Cutting a C₂₁H₁₅ radical with four hexagons into fragments: lower bounds in the Hubbard model

The molecule is C₂₁H₁₅, with the SMILES [CH2]c1ccc2ccc3cc4c(C=C)cccc4cc3c2c1. Its 21 carbons, numbered in that order, have one π orbital each, and the 24 bonds are 1–2–…–13, 14–15–…–21, 2–21, 5–20, 8–19, 10–17 and 11–14. The Hamiltonian is H = −t Σ hᵢⱼ + U Σ nᵢ↑nᵢ↓, where hᵢⱼ = Σσ (c†ᵢσ cⱼσ + h.c.) hops along a bond. Here t = 1 and U = 2, so energies are in units of t.

We bound E₀, the lowest energy of this finite lattice model with 21 π electrons, using interacting pieces of at most six atoms.

Bounds are rounded outwards (lower ones down, upper ones up), unless marked “about”. Gaps and percentages come from the printed numbers.

From above, the best determinant found gives −18.087 and a matrix-product state of bond dimension 300 gives E₀ ≤ −19.398, with a hopping energy of −26.9. For a lower bound, put xᵢ = nᵢ − 1 and qᵢ = xᵢ²/2. Since Σxᵢ = 0, the on-site terms equal 2Σqᵢ. If H is cut into pieces, E₀ is at least the sum of their lowest eigenvalues, each taken over all electron numbers N and spins S (Anderson's bound).

Start with the bonds. Each term is shared equally among those of the 24 pieces that contain it. Like pieces share a row.

piece | how many | N, S | energy ≥
−h₁₂ + 2q₁ + (2/3)q₂ | 1 | 2, 0 | −1.4416
−h₂₃ + (2/3)q₂ + q₃ | 13 | 2, 0 | −1.6263
−h₃₄ + q₃ + q₄ | 4 | 2, 0 | −1.5616
−h₅,₂₀ + (2/3)(q₅ + q₂₀) | 5 | 2, 0 | −1.6943
−h₁₂,₁₃ + q₁₂ + 2q₁₃ | 1 | 2, 0 | −1.3861

So E₀ ≥ −1.4416 − 13×1.6263 − 4×1.5616 − 5×1.6943 − 1.3861 = −38.6875. The pieces' ground states disagree: ⟨q₁₂⟩ is 0.162 in {12, 13} but 0.199 in {11, 12} (the trial state has 0.165). Moving a little of a term to the piece where it contributes the higher energy raises the sum.

The next table tunes the shares, then adds a free-electron piece that spans the whole graph (its minimum is −Σ|one-electron levels|), and then lets overlapping pieces trade terms Sᵢ·Sⱼ, xᵢxⱼ and longer hops that cancel in the sum. A piece that lies inside a larger one is dropped. A linking piece is a bond that those rings miss, with its neighbours if that makes at most six.

pieces | how many | atoms in each | equal | tuned | free piece | trades | gap/hopping energy | seconds
bonds | 24 | 2 | −38.69 | −38.64 | −25.71 | −25.71 | 23% | 1.3
stars (an atom and its neighbours) | 19 | 3–4 | −23.91 | −21.93 | −21.82 | −21.75 | 8.7% | 3.2
connected triples | 35 | 3 | −26.71 | −25.17 | −23.02 | −22.95 | 13% | 5.1
hexagons with linking pieces | 6 | 4–6 | −23.53 | −23.04 | −21.81 | −21.52 | 7.9% | 8.8
connected sets of four | 58 | 4 | −26.86 | −21.81 | −21.69 | −21.09 | 6.3% | 40
bonds with all their neighbours | 22 | 4–6 | −24.01 | −21.53 | −21.40 | −20.34 | 3.5% | 40

For the bonds with all their neighbours, the three steps remove 54%, 3% and 23% of the equal shares' gap. The connected sets of four end above the hexagons with linking pieces, although the latter have up to six atoms. Without the free piece, the tuned bonds do worse than simply dropping U, which gives about −28.32.

Here is a whole certificate on the hexagons with linking pieces, with the shares from the column “free piece” rounded. A piece's slack is its mean in the trial state less its bound.

piece | copies | N, S | energy ≥ | slack
−0.9h₁₂ − 0.6(h₂₃ + h₂,₂₁) + 2q₁ + 2.3q₂ − 0.1q₃ + 0.2q₂₁ | 1 | 4, 1 | −1.685 | 0.113
−0.3(h₂₃ + h₅,₂₀) − 0.2h₂,₂₁ − 0.9h₃₄ − 0.6h₄₅ − 0.4h₂₀,₂₁ − 0.3q₂ + 2.1q₃ + 2q₄ + 1.3q₅ + 1.9q₂₀ + 1.8q₂₁ | 1 | 6, 0 | −2.022 | 0.437
−0.5(h₅₆ + h₇₈) − 0.1h₅,₂₀ − 0.8h₆₇ − 0.2h₈,₁₉ + 0.7q₅ + 2(q₆ + q₇) + 1.2q₈ + 0.4q₁₉ + 0.1q₂₀ | 1 | 6, 0 | −1.564 | 0.325
−0.4h₈₉ − 0.2h₈,₁₉ − 0.5(h₉,₁₀ + h₁₇,₁₈ + h₁₈,₁₉) − 0.3h₁₀,₁₇ + 0.8q₈ + 2(q₉ + q₁₈) + 1.3q₁₀ + 0.9q₁₇ + 1.6q₁₉ | 1 | 6, 0 | −1.630 | 0.537
−0.5h₁₀,₁₁ − 0.9h₁₁,₁₂ − 0.4h₁₁,₁₄ − h₁₂,₁₃ + 0.7q₁₀ + 2(q₁₁ + q₁₂ + q₁₃) − 0.2q₁₄ | 1 | 4, 0 or 6, 0 | −2.435 | 0.197
−0.1h₁₀,₁₇ − 0.4h₁₁,₁₄ − 0.9(h₁₄,₁₅ + h₁₅,₁₆) − 0.6h₁₆,₁₇ + 2.2q₁₄ + 2(q₁₅ + q₁₆) + 1.1q₁₇ | 1 | 6, 0 | −2.375 | 0.219
−0.1(h₁₂ + h₂₃ + h₃₄ + h₁₁,₁₂ + h₁₄,₁₅ + h₁₅,₁₆) − 0.2(h₂,₂₁ + h₆₇ + h₁₁,₁₄) − 0.4(h₄₅ + h₁₆,₁₇) − 0.5(h₅₆ + h₇₈ + h₉,₁₀ + h₁₀,₁₁ + h₁₇,₁₈ + h₁₈,₁₉) − 0.6(h₅,₂₀ + h₈₉ + h₈,₁₉ + h₁₀,₁₇ + h₂₀,₂₁) − h₁₉,₂₀ | 1 | free | −10.159 | 0.644

So E₀ ≥ −1.685 − 2.022 − 1.564 − 1.630 − 2.435 − 2.375 − 10.159 = −21.870. The slacks add up to 2.472, which is this certificate's gap, and 26% of that lies in the free piece. The best entry in the table of all the cuts gives −20.34 ≤ E₀ ≤ −19.398.